Frustrating spins 1/2 on a trivalent cage of 1 triangle, 3 quadrilaterals and 3 pentagons

All 10 sites have spin s = 1/2. H = Σ J Sᵢ·Sⱼ over 15 bonds:
J = 3 on 2–3, 2–8, 3–4, 3–9, 4–10, 7–8, 7–10, 8–9, 9–10
J = 1 on 1–2, 4–5, 6–7
J = x on 1–5, 1–6, 5–6
As x rises from 0, bound the first point x* at which the ground state's total spin changes.

Bounds are rounded outwards (lower ones down, upper ones up), and the intercepts and slopes of the states' lines are rounded up. Percentages come from the printed bounds.

Write H = A + xB. For x ≤ 0, Lieb–Mattis applies to the sublattices {1,3,5,6,8,10} and {2,4,7,9}, of spins 6×1/2 = 3 and 4×1/2 = 2, so S = 1. Let E be the lowest energy with S = 1, and F that of the other 5 sectors. Certified diagonalization (<0.1 s) gives, at x = 0:
S | multiplets | energy ≥ | slope ⟨B⟩ ≤
0 | 42 | −11.403 | −0.746
1 | 90 | −11.693 | 0.716
2 | 75 | −10.622 | 0.748
3 | 35 | −6.880 | 0.750
4 | 9 | −0.728 | 0.751
The one sector left out has energy ≥ 7.499.

Split B into solvable pieces, with S(…) summing spins:
  0.5 S(1,5,6)² ≥ 0.5×(1/2)×(3/2) = 0.375
Subtract the squares' s(s+1) terms, 1.5×0.75 = 1.125. So B ≥ 0.375 − 1.125 = −0.75. By Weyl, F ≥ −11.403 − 0.75x while E's state at x = 0 gives E ≤ −11.692 + 0.716x, so x* ≥ 0.289/1.466 ≥ 0.197.

E and F are concave, so they lie above their chords and below their states' lines ⟨A⟩ + x⟨B⟩. The spin holds while one of E's lines is under F's chords, and has changed once one of F's lines is under E's chords. A coarse scan first finds the spin changed at x = 0.5, so start there.
x = 0.5: E ≥ −11.339 with line −11.688 + 0.701x, and F ≥ −11.776 (S = 0) with line −11.402 − 0.747x.
  −11.692 + 0.716x minus F's chord is −0.289 at 0 and 0.442 at 0.5, so x* ≥ 0.5×0.289/0.731 ≥ 0.1976.
  −11.402 − 0.747x minus E's chord is 0.291 at 0 and −0.4365 at 0.5, so x* ≤ 0.5×0.291/0.7275 ≤ 0.2000.
x = 0.199: E ≥ −11.5511 with line −11.6923 + 0.7102x, and F ≥ −11.5511 (S = 0) with line −11.4023 − 0.7471x.
  −11.6923 + 0.7102x minus F's chord is −0.2893 at 0 and 0.0001298 at 0.199, so x* ≥ 0.199×0.2893/0.2894298 ≥ 0.1989.
  −11.4023 − 0.7471x minus E's chord is 0.0001271 at 0.199 and −0.43685 at 0.5, so x* ≤ 0.199 + 0.301×0.0001271/0.4369771 ≤ 0.1991.

So 0.1989 ≤ x* ≤ 0.1991. The width is 0.10% of the lower end, and Weyl's bound reached 99.0% of that end. To first order in x, S = 0 would cross at (−11.403 + 11.693)/(0.716 + 0.746) ≈ 0.198. Classical spins start to cant near 0.278. Further diagonalization finds a ground state with S = 0 at x = 0.2, 0.5, 1, 1.5, 2, 3, 5 and 10.